Using the spin of an open shell in a 2-RDM bound: 5 electrons in 6 orbitals of BC at 1.16 Å

BC, with its nuclei 1.16 Å apart along z. We keep 5 electrons in 6 localized ROHF/cc-pVDZ orbitals of the quartet, and freeze the other 6. Filled in the mean field: 1 = sp(C). Half filled: 2 = πx(B–C), 3 = πy(B–C), 4 = sp(B). Empty: 5 = πx*(B–C), 6 = πy*(B–C).

H = Σ h_pq E_pq + ½ Σ (pq|rs)(E_pq E_rs − δ_qr E_ps), where E_pq = a_p†a_q + b_p†b_q, and a and b annihilate up and down electrons. Our bounds are for this finite model, defined by these rounded integrals, with h_pq = h_qp, (pq|rs) = (qp|rs) = (rs|pq) and all others zero. All energies are in millihartree.
h11 = −2122, h22 = −2076, h33 = −2076, h44 = −1704, h55 = −1678, h66 = −1678, h14 = −40, h25 = 195, h36 = 195
(11|11) = 609, (11|22) = 421, (11|33) = 421, (11|44) = 263, (11|55) = 437, (11|66) = 437, (22|22) = 485, (22|33) = 442, (22|44) = 367, (22|55) = 463, (22|66) = 429, (33|33) = 485, (33|44) = 367, (33|55) = 429, (33|66) = 463, (44|44) = 545, (44|55) = 391, (44|66) = 391, (55|55) = 474, (55|66) = 436, (66|66) = 474
(12|12) = 25, (13|13) = 25, (14|14) = 11, (15|15) = 45, (16|16) = 45, (23|23) = 21, (24|24) = 21, (25|25) = 118, (26|26) = 12, (34|34) = 21, (35|35) = 12, (36|36) = 118, (45|45) = 42, (46|46) = 42, (56|56) = 19
(11|14) = 43, (11|25) = −123, (11|36) = −123, (22|14) = 12, (22|25) = −35, (22|36) = −31, (33|14) = 12, (33|25) = −31, (33|36) = −35, (44|14) = −27, (44|25) = 84, (44|36) = 84, (55|14) = 9, (55|25) = −34, (55|36) = −31, (66|14) = 9, (66|25) = −31, (66|36) = −34
(12|15) = −24, (12|24) = −4, (12|45) = −7, (13|16) = −24, (13|34) = −4, (13|46) = −7, (14|25) = −25, (14|36) = −25, (15|24) = −9, (15|45) = −13, (16|34) = −9, (16|46) = −13, (23|26) = −2, (23|35) = −2, (23|56) = 17, (24|45) = 27, (25|36) = 93, (26|35) = 12, (26|56) = −2, (34|46) = 27, (35|56) = −2

How cheaply can we narrow the window on the energy E of the lowest quartet, and how much comes from its spin alone? The variational 2-RDM (two-electron reduced density matrix) lower bound, or bootstrap, is a semidefinite program. Its unknowns are the one- and two-body moments (expectation values), and it minimizes ⟨H⟩ under conditions that the true state meets. The moments that it finds, the minimizer, need not be those of any state. They can be taken real, and averaged over spin rotations and the changes of orbitals' signs that leave H unchanged. For an open shell, averaging over rotations makes the program smaller but the bound weaker. We start with the sum rules ⟨N⟩ = 5, ⟨E_pq N⟩ = 5⟨E_pq⟩ and ⟨S²⟩ = 15/4, and with ⟨O†O⟩ ≥ 0 for every O that removes two electrons (the P condition), adds two (Q) or moves one (G). Our plan from the start is to take the state with Sz = S in place of the average over rotations. In the first step we compare that with some cheap conditions, and then we set a target for the gap. At each later step we try further conditions, going on to larger ones, up to a limit, if none gains much. We shortlist them by their results, and from that list keep the cheapest that meets the target, or else the cheapest that gains at least nine tenths as much as the best.

For orbital 1, say, α1 = a1†a1, β1 = b1†b1, α1′ = 1 − α1, n1 = E11, m1 = 2 − n1, q1 = n1 − 1, S1 is its spin, and z1, s1 and d1 project on zero, single and double occupation. A configuration lists the number of electrons in each orbital. The upper bound comes from a trial state, here the lowest quartet eigenvector, at −6248.763. Its main configurations, with their weights rounded down, are 211100 95.1%, 111200 1.4%, 200111 0.81%, 101210 0.49%, 110201 0.49%, 011120 0.28%. Numbers are computed in floating point unless they are called proved. Proved bounds are rounded outwards. Unproved energies and gains can be off by 1 in their last digit, as we round them so that they add up. Working uses the printed numbers, an expectation value given without working uses the unrounded moments, and a 0 may be a small number rounded.

Step 1. P, Q and G give −6282.495, which leaves a gap of 33.732. We show a few of the moments, rounded, in units of 10⁻⁴. We mostly pick ones that differ a lot from the trial state's, or that a test below depends on.
moment | meaning | trial state | minimizer
d6 | πy*(B–C) doubly occupied | 35 | 257
m1 | holes in sp(C) | 516 | 5623
q2 | excess electrons in πx(B–C) | −95 | 1973
m1n5 | holes in sp(C) times electrons in πx*(B–C) | 252 | 1060
S1·S4 | spin correlation of sp(C) and sp(B) | 0 | 1223
S2·S6 | spin correlation of πx(B–C) and πy*(B–C) | 23 | 74
E52 | an electron from πx(B–C) to πx*(B–C) | −174 | −916
Against the trial state, the minimizer changes the terms of H that move no electrons by +64.12. Among the others, it saves most on moving an electron from πx(B–C) to πx*(B–C) (−26.33), then an electron from πy(B–C) to πy*(B–C) (−26.33), then two electrons from πx(B–C) and πy(B–C) to πx*(B–C) and πy*(B–C) (−22.96).

To find the numbered tests, we scan thousands of simple inequalities at the minimizer, and pick a few that it breaks, favouring short ones with a large estimated gain.

(1) The spin of πx(B–C) can couple to πy*(B–C) only while that holds one electron, and S2·S6 is −¾ in a singlet and ¼ in a triplet. So S2·S6 ≤ ¼ s6.
⟨¼ s6 − S2·S6⟩ = ¼(126) − 74 = −42.5, which is impossible. The trial state gives 21.9. Mixing in 42.5/64.4 ≈ 66% of the trial state would repair it, so alone it can close at most that much of the gap.

(2) An odd number of electrons in πx*(B–C) and πy*(B–C) leaves a net spin. With Y = 2 m1 − n5 − n6 − 1 and T = S5 + S6, Y + 2Tz is odd, so its square is at least 1, and averaging over rotations gives 3Y² + 4T² ≥ 3.
⟨Y²⟩ = ⟨1 + 3 n5 + 3 n6 + 8 z1 + 2 d5 + 2 d6 − 4 m1n5 − 4 m1n6 + 2 n5n6⟩ = 10000 + 3(640) + 3(640) + 8(157) + 2(257) + 2(257) − 4(1060) − 4(1060) + 2(429) = 8502
⟨T²⟩ = ⟨¾ s5 + ¾ s6 + 2 S5·S6⟩ = ¾(126) + ¾(126) + 2(−26) = 137
⟨3Y² + 4T² − 3⟩ = 3(8502) + 4(137) − 30000 = −3946, which is impossible. The trial state gives 3304.

(3) X = q2 + n5, the electrons in πx(B–C) and πx*(B–C) less 1, takes integer values, so X² ≥ X.
⟨X⟩ = ⟨q2 + n5⟩ = 1973 + 640 = 2613
⟨X²⟩ = ⟨1 + n5 − s2 + 2 d5 + 2 q2n5⟩ = 10000 + 640 − 7861 + 2(257) + 2(−420) = 2453
⟨½X(X − 1)⟩ = ½(2453) − ½(2613) = −80, which is impossible. The trial state gives 76. So alone it can close at most 80/156 ≈ 51% of the gap.

Erdahl's T1 condition is ⟨O†O + OO†⟩ ≥ 0 for any sum O of products of three annihilators. The three-body terms cancel. T2 is like T1, but for products of a creator followed by two annihilators. Three sets in braces give the orbitals for each of O's three factors. Doublet or quartet limits O to that spin. We can ask that a few orbitals have a positive reduced density matrix, with only the electron numbers and spins that the other orbitals can complete. Its higher moments are new unknowns, shared with any other condition on those orbitals.
A condition's cost is its number of Lagrange multipliers: one for an equation or inequality, and r(r + 1)/2 for each spin block with r rows, which makes 2034 for P, Q and G. Its least eigenvalue is that of its matrix at the current minimizer, in the moments' units, with a row for each distinct product of operators. Its gain is the rise in the bound when we add it and solve again. A density matrix has a row for each allowed state. Higher moments are chosen to make the least eigenvalue as large as possible, even where kept conditions share them.
Instead of averaging over rotations, we can take the member |ψ⟩ of the multiplet with Sz = S. Its up and down moments are then separate unknowns, the sum rules say that N↑ − 4, N↓ − 1 and S₊ = Σ a_p†b_p annihilate it, and each block has one change in Sz instead of one spin.
To search for good orbitals for a type of condition, we estimate the gains of many choices, solve with up to three of the most promising, and list the best. Other candidates may just take the orbitals of a numbered test. In all we solve with 14 conditions, and list 11.
condition | cost | least eigenvalue | gain
(3) alone | 1 | – | 0.133
(1) alone | 1 | – | 0.173
density matrix of {2,5} | 14 | −52 | 1.578
density matrix of {2,6} | 14 | −21 | 0.247
(2) for every choice of orbitals | 60 | – | 1.705
density matrix of {1,5,6} | 76 | −22 | 1.771
quartet T2 on {5,6}†{2,5,6}{3,5,6} | 78 | −70 | 1.327
T1 on {1,5}{1,2,4}{1,2,5} | 146 | −329 | 4.062
density matrices of {1,2,5}, {1,3,6} and {3,4,6} | 228 | −32 | 13.276
T2 on {5,6}†{2,3,5}{2,3,6} | 484 | −112 | 2.427
P, Q and G for Sz = S | 5772 | – | 32.365
Taking Sz = S gains most in this table, but we put a low cap on the others' cost. Adding all of T1 instead would gain 16.519 at a cost of 2695. As planned, we take Sz = S from now on, and the gap falls to 1.367. We set a target of 0.2.

Step 2.
moment | meaning | trial state | minimizer
m1 | holes in sp(C) | 516 | 4087
q2 | excess electrons in πx(B–C) | −95 | 1600
α1 − β1 | spin density of sp(C) | 291 | 3875
α2 − β2 | spin density of πx(B–C) | 9822 | 7942
E52 | an electron from πx(B–C) to πx*(B–C) | −174 | −667

The negative eigenvalues of the whole T1 matrix, over spin orbitals, add up to −284 in those units, with most weight on products of the orbitals 235 (10%), 236 (10%), 225 (7%) and 336 (7%). Those of T2 add up to −691, led by 5†36 (4%), 6†25 (4%), 5†25 (4%) and 6†36 (4%).

(4) This tests the amplitude for moving two electrons from sp(C) to πx(B–C) and πx*(B–C) with the T1 operators u = a2b2a5, v = a2a5b5 and w = a1b1a2, writing (u,v) for ⟨u†v + vu†⟩.
(u,u) = ⟨α2β2α5 + α2′β2′α5′⟩ = ⟨1 − α2 − β2 − α5 + α2β2 + α2α5 + β2α5⟩ = 10000 − 9771 − 1829 − 324 + 1785 + 95 + 49 = 5
(v,v) = ⟨α2α5β5 + α2′α5′β5′⟩ = ⟨1 − α2 − α5 − β5 + α2α5 + α2β5 + α5β5⟩ = 10000 − 9771 − 324 − 73 + 95 + 32 + 59 = 18
(w,w) = ⟨α1β1α2 + α1′β1′α2′⟩ = ⟨α2 + α1′β1′ − α1′α2 − β1′α2⟩ = 9771 + 78 − 106 − 3775 = 5968
(u,v) = ⟨b5†b2 − b5†b2α2 − b5†b2α5⟩ = −135 − (−149) − 10 = 4
(u,w) = ⟨−a5†b2†b1a1⟩ = −316
(v,w) = ⟨a5†b5†b1a1⟩ = −361
For O = 10u + 8v + w, (O,O) = 100(5) + 64(18) + 5968 + 160(4) + 20(−316) + 16(−361) = −3836, which is impossible. The trial state gives 518.

Braces limit O to some orbitals. Spin-resolved P, Q and G count only the part of O|ψ⟩ whose spin equals its Sz = M ≥ 0. With O′ = [S₊, O] and O″ = [S₊, O′], its squared norm is ⟨O†O⟩ − ⟨O′†O′⟩/(2M + 2) + ⟨O″†O″⟩/(2(2M + 2)(2M + 3)).
We solve with 15 conditions, and list 10.
condition | cost | least eigenvalue | gain
(4) with any coefficients | 6 | −25 | 0.126
density matrix of {1,2,5} | 109 | – | 0.167
T2 on {1,2} | 116 | 101 | 0.000
T2 on {2,5}†{5}{3,6} | 176 | −15 | 0.061
density matrices of {1,2,3}, {1,2,4}, {1,2,5} and {1,3,6} | 436 | – | 0.274
T1 on {1,3,4,6} | 620 | −26 | 0.223
T2 on {2,5}†{2,5}{3,6} | 672 | −20 | 0.115
spin-resolved P | 906 | 0 | 0.000
spin-resolved Q | 906 | 0 | 0.000
spin-resolved G | 3960 | −2.3 | 0.098
We keep the density matrices of {1,2,3}, {1,2,4}, {1,2,5} and {1,3,6}, and the gap falls to 1.093.

Step 3.
moment | meaning | trial state | minimizer
m1 | holes in sp(C) | 516 | 3887
q3 | excess electrons in πy(B–C) | −95 | 1490
α1 − β1 | spin density of sp(C) | 291 | 3676
α2 − β2 | spin density of πx(B–C) | 9822 | 8036
E63 | an electron from πy(B–C) to πy*(B–C) | −174 | −642

The negative eigenvalues of T1 add up to −192, led by 235 (16%), 236 (16%), 225 (5%) and 336 (5%). Those of T2 add up to −535, led by 6†26 (5%), 5†35 (5%), 5†25 (4%) and 6†36 (4%).

(5) This tests the amplitude for moving two electrons from πy(B–C) and πx*(B–C) to πx(B–C) and πy*(B–C) with the T1 operators u = b2a3a5, v = a3a6b6, w = a2b2a6 and x = a1b1a3.
(u,u) = ⟨β2α3α5 + β2′α3′α5′⟩ = ⟨1 − β2 − α3 − α5 + β2α3 + β2α5 + α3α5⟩ = 121
(v,v) = ⟨α3α6β6 + α3′α6′β6′⟩ = ⟨1 − α3 − α6 − β6 + α3α6 + α3β6 + α6β6⟩ = 27
(w,w) = ⟨α2β2α6 + α2′β2′α6′⟩ = ⟨1 − α2 − β2 − α6 + α2β2 + α2α6 + β2α6⟩ = 175
(x,x) = ⟨α1β1α3 + α1′β1′α3′⟩ = ⟨α3 + α1′β1′ − α1′α3 − β1′α3⟩ = 6164
(u,v) = ⟨a6†b6†b2a5⟩ = −13
(u,w) = ⟨−a2†a6†a5a3⟩ = 136
(u,x) = ⟨a5†b2†b1a1⟩ = 323
(v,w) = ⟨−a3†b6†b2a2⟩ = −10
(v,x) = ⟨a6†b6†b1a1⟩ = −365
(w,x) = 0
For O = 9u − 9v − 7w − x, (O,O) = 81(121) + 81(27) + 49(175) + 6164 − 162(−13) − 126(136) − 18(323) + 126(−10) + 18(−365) + 14(0) = −1947, which is impossible. The trial state gives 476. So alone it can close at most 1947/2423 ≈ 80% of the gap.

We solve with 20 conditions, and list 12. From a long list like this one we also drop some at random, but never the best of all.
condition | cost | least eigenvalue | gain
(5) alone | 1 | – | 0.044
density matrix of {1,3,4} | 109 | – | 0.003
T2 on {1,2} | 116 | 106 | 0.000
density matrices of {1,2,6}, {1,3,4}, {1,3,5} and {1,4,5} | 436 | – | 0.005
T1 on {2,3,5,6} | 620 | −9.1 | 0.120
T2 on {3,6}†{2,5}{3,6} | 672 | −21 | 0.094
spin-resolved P | 906 | 0 | 0.000
spin-resolved Q | 906 | 0 | 0.000
T1 on {1,3,5}{1,2,3,6}{2,3,5,6} | 2462 | −24 | 0.479
T1 on {1,2,3,5,6} | 2660 | −29 | 0.512
spin-resolved G | 3960 | −2.5 | 0.098
T2 on {2,3,5,6}†{5,6}{2,3,5,6} | 5112 | −18 | 0.272
We keep T1 on {1,3,5}{1,2,3,6}{2,3,5,6}, and the gap falls to 0.614.

Step 4.
moment | meaning | trial state | minimizer
m1 | holes in sp(C) | 516 | 1893
q3 | excess electrons in πy(B–C) | −95 | 572
α1 − β1 | spin density of sp(C) | 291 | 1674
α3 − β3 | spin density of πy(B–C) | 9822 | 9084
E63 | an electron from πy(B–C) to πy*(B–C) | −174 | −366
Against the trial state, the minimizer changes the terms of H that move no electrons by +10.62. Among the others, it saves most on moving an electron from πy(B–C) to πy*(B–C) (−4.40), then an electron from πx(B–C) to πx*(B–C) (−4.40), then a pair from πy(B–C) to πy*(B–C) (−2.12).

The negative eigenvalues of T1 add up to −59, led by 236 (13%), 235 (13%), 234 (10%) and 244 (4%). Those of T2 add up to −241, led by 6†36 (4%), 5†25 (4%), 6†26 (4%) and 6†56 (3%).

We solve with 12 conditions, and list 9.
condition | cost | least eigenvalue | gain
density matrix of {1,2,6} | 109 | – | 0.000
spin-resolved Q | 906 | 0 | 0.000
spin-resolved P | 906 | 0 | 0.000
T2 on {1,2,3} | 1422 | 74 | 0.000
T1 on {1,2,3,5,6} | 2660 | −3.7 | 0.033
spin-resolved G | 3960 | −0.73 | 0.029
T2 on {2,3,5,6}†{3,6}{2,3,5,6} | 5112 | −7.2 | 0.134
T2 on {2,3,5,6}†{2,5,6}{2,3,5,6} | 7740 | −8.1 | 0.157
all of T1 | 8610 | −10 | 0.501
The last addition has cut the gain of T1 on {1,2,3,5,6} from 0.512 to 0.033. We keep all of T1, and the gap falls to 0.113.

T2′ extends T2 by letting each of its two squares add its own single annihilators, on any of the same orbitals, to O.
That meets the target. All three spin-resolved conditions, in place of our additions, would leave 1.269. Leaving out each addition in turn would lose 0.000, 0.000 and 0.501. So T1 on {1,3,5}{1,2,3,6}{2,3,5,6}, the costliest that the target can spare, could now be dropped, which would save 2462 and leave a gap of 0.113. For comparison, P, Q and G for Sz = S would leave 0.002 with all of T2′ at a cost of 109632.

For the conditions that we kept, the Lagrange multipliers write H as a constant plus terms with nonnegative expectation values (a sum-of-squares certificate, too long to print). Rounding them and the trial state, checking in exact arithmetic and rounding the result outwards proves −6248.877 ≤ E ≤ −6248.763.
Evaluating the certificate in the trial state shows where the remaining gap is, rounded so as to add up: 0.015 in P, 0.001 in Q, 0.089 in G, 0.001 in the density matrices of {1,2,3}, {1,2,4}, {1,2,5} and {1,3,6} and 0.007 in all of T1. The other condition has under 0.001.